Classical Heisenberg spins on the hyperoctagon lattice, with J₁, J₂ and J₄

The infinite hyperoctagon lattice has sites (1,0,−1), (0,0,0), (−1,1,0), (0,−1,1), repeated with periods (2,2,2), (2,−2,2) and (−2,2,2), with metric R² = x² + y² + z². Each site has a classical unit vector S in three dimensions, and H = Σ J Sᵢ·Sⱼ, counting each pair once, with couplings labelled by symmetry class.

class | R² | example | pairs per site
1 | 2 | (0,0,0) to (−1,1,0) | 3/2
2 | 6 | (2,1,−1) to (0,0,0) | 3
4 | 12 | (0,0,0) to (−2,2,2) | 3

Bound the ground-state energy per site, E₀, for (J₁, J₂, J₄) = (4, 2, −1), (10, 3, −1), (8, 3, 1) and (−12, −5, 2).

Decimal bounds are rounded outwards (lower ones down, upper ones up). Gaps come from the printed bounds.

The Luttinger–Tisza method relaxes |S| = 1 on every site to ⟨|S|²⟩ = 1 on average. The energy is then a quadratic form in Fourier modes, so E₀ ≥ min λ(k), where λ is the lowest eigenvalue of Λ = ½ Σ J e^(ik·r), summed over the separations r from one sublattice to another. Here k·r = ux + vy + wz, and the sublattices are those of (0,0,0), (0,−1,1), (1,0,−1) and (−1,1,0). The nonzero upper entries are
Λ₁₁ = J₄(cos(2u+2v−2w) + cos(2u−2v+2w) + cos(2u−2v−2w))
Λ₁₂ = (1/2)J₁ e^(i(−v+w)) + (1/2)J₂(e^(i(2u+v−w)) + e^(i(−2u+v−w)))
Λ₁₃ = (1/2)J₁ e^(i(u−w)) + (1/2)J₂(e^(i(−u+2v+w)) + e^(i(−u−2v+w)))
Λ₁₄ = (1/2)J₁ e^(i(−u+v)) + (1/2)J₂(e^(i(u−v+2w)) + e^(i(u−v−2w)))
Λ₂₂ = J₄(cos(2u+2v+2w) + cos(2u+2v−2w) + cos(2u−2v+2w))
Λ₂₃ = (1/2)J₁ e^(i(−u−v)) + (1/2)J₂(e^(i(u+v+2w)) + e^(i(u+v−2w)))
Λ₂₄ = (1/2)J₁ e^(i(u+w)) + (1/2)J₂(e^(i(−u+2v−w)) + e^(i(−u−2v−w)))
Λ₃₃ = J₄(cos(2u+2v+2w) + cos(2u+2v−2w) + cos(2u−2v−2w))
Λ₃₄ = (1/2)J₁ e^(i(−v−w)) + (1/2)J₂(e^(i(2u+v+w)) + e^(i(−2u+v+w)))
Λ₄₄ = J₄(cos(2u+2v+2w) + cos(2u−2v+2w) + cos(2u−2v−2w))

Symmetric points of the zone, with some exact eigenvalues, are:
k₁ = (0°, 0°, 0°): (6J₄ − J₁ − 2J₂)/2 (×3), (3J₁ + 6J₂ + 6J₄)/2
k₂ = (90°, 0°, 0°): (J₁ − 2J₂ − 6J₄)/2 (×3), (6J₂ − 3J₁ − 6J₄)/2
k₃ = (45°, 45°, 0°): (J₁ − 2J₂ − 2J₄)/2, (2J₄ − J₁ − 2J₂)/2, and two more
k₄ = (45°, 45°, 45°)

For (4, 2, −1), in terms of each class's mean C = ⟨Sᵢ·Sⱼ⟩, the energy per site is E = 6C₁ + 6C₂ − 3C₄ ≥ −15. A squared sum of the spins a, b, c, … of a cluster is never negative, and averaging it over the cluster's symmetry images constrains these means. Brackets give the classes of its pairs. Elaborate squares can do better than simple ones, but are listed only where they match the best bound from λ.
On the centred triangle a (1,0,−1), b (0,0,0), c (−1,1,0), d (0,−1,1) [ab, bc, bd in class 1; ac, ad, cd in 2], ⟨|a + b + c + d|²⟩ = 4 + 6C₁ + 6C₂, so L₁ = 2 + 3C₁ + 3C₂ ≥ 0. So E + 7 = 2L₁ + 3(1 − C₄) ≥ 0.
In floating point, λ = −7, 3, −5, −3.4641 at the symmetric points. The least found is −7, at k₁.
Collinear spins at azimuth k·r + φ on the site at r (one φ for each sublattice), with k = (0°, 0°, 0°), φ = (0°, 180°, 180°, 0°), all at polar angle 90° (as whenever none is given), have C = (−1/3, −1/3, 1) and E = −7. So E₀ = −7. Relative to the size of the upper bound, the gaps were 114% (bonds) and 0 (squares). The lower bound used only ⟨|S|²⟩ = 1, so it holds for every mode. The uniform mode has eigenvalue 9, so at magnetization M, E ≥ −7 + 16M², and a field h ≥ 32, which adds −hM, saturates the spins.

For (10, 3, −1), E = 15C₁ + 9C₂ − 3C₄ ≥ −27.
On the sites of L₁, L₂ = ⟨|a + 2b + c + d|²⟩ = 7 + 12C₁ + 6C₂ ≥ 0. So E + 12 = L₁ + L₂ + 3(1 − C₄) ≥ 0.
Here λ = −11, −3, −9, −8.6603 at the symmetric points. The least found is −34/3, at k = (9.6°, 0°, 0°). A grid of N steps along each reciprocal period misses at most B(2π/N)²/8, where B sums bounds on Λ's second derivatives in those phases. With B = 39/2, the grids N = 8, 64, 8192 (refined only where needed, in interval arithmetic) have the least λ = −11.1236, −11.3302, −11.3333, and so prove E₀ ≥ −12.7, −11.354, −11.3334, in 1 s.
Coplanar spins with k = (9.6°, 0°, 0°), φ = (0°, 180°, 90°, −90°) have C = (−0.444512, −0.203613, 0.944376) and E ≤ −11.3333. So −11.3334 ≤ E₀ ≤ −11.3333. The gaps were 138% (bonds), 5.9% (squares) and 0.00088% (Luttinger–Tisza, all from the grid and rounding).

For (8, 3, 1), E = 12C₁ + 9C₂ + 3C₄ ≥ −24.
On the tetrahedron a (1,0,−1), b (0,0,0), c (−1,1,0), d (−1,2,1) [ab, bc, cd in 1; ac, bd in 2; ad in 4], ⟨|a + b + c + d|²⟩ = 4 + 6C₁ + 4C₂ + 2C₄, so L₃ = 2 + 3C₁ + 2C₂ + C₄ ≥ 0. So E + 8 = L₁ + 3L₃ ≥ 0.
Here λ = −4, −6, −6.4340, −6.9282 at the symmetric points. The least found is −7, at k = (60°, 30°, 30°). With B = 147/8, the grids N = 8, 64, 8192 have the least λ = −6.9282, −6.9990, −7, and so prove E₀ ≥ −8.4, −7.022, −7.0001, in 5 s. The eigenvector there would need |S|² = (4/3, 0, 4/3, 4/3) on the sublattices.
Coplanar spins with k = (60.5°, 0°, −29.5°), φ = (0°, −75.5°, 90°, 165.5°) have C = (−0.33340, −0.21619, −0.26526) and E ≤ −6.7422. Noncoplanar spins, optimized in the 16-site cell with periods (4,4,0), (4,0,4), (0,4,4) (directions not listed), have C = (−0.57735, 0, 0) and E ≤ −6.9282. So −7.0001 ≤ E₀ ≤ −6.9282. The gaps were 246% (bonds), 15% (squares) and 1.0% (Luttinger–Tisza).

For (−12, −5, 2), E = −18C₁ − 15C₂ + 6C₄ ≥ −39.
On (0,0,0), (−1,1,0), (1,−1,2) [ab in 1; ac in 2; bc in 4], ⟨|2a − b − c|²⟩ = 6 − 4C₁ − 4C₂ + 2C₄, so L₄ = 3 − 2C₁ − 2C₂ + C₄ ≥ 0. So E + 27 = 6L₄ + 6(1 − C₁) + 3(1 − C₂) ≥ 0.
Here λ = −27, −7, −17.6491, −10.3923 at the symmetric points. The least found is −27, at k₁.
Collinear spins with k = (0°, 0°, 0°), φ = (0°, 0°, 0°, 0°) have C = (1, 1, 1) and E = −27. So E₀ = −27. The gaps were 44% (bonds) and 0 (squares).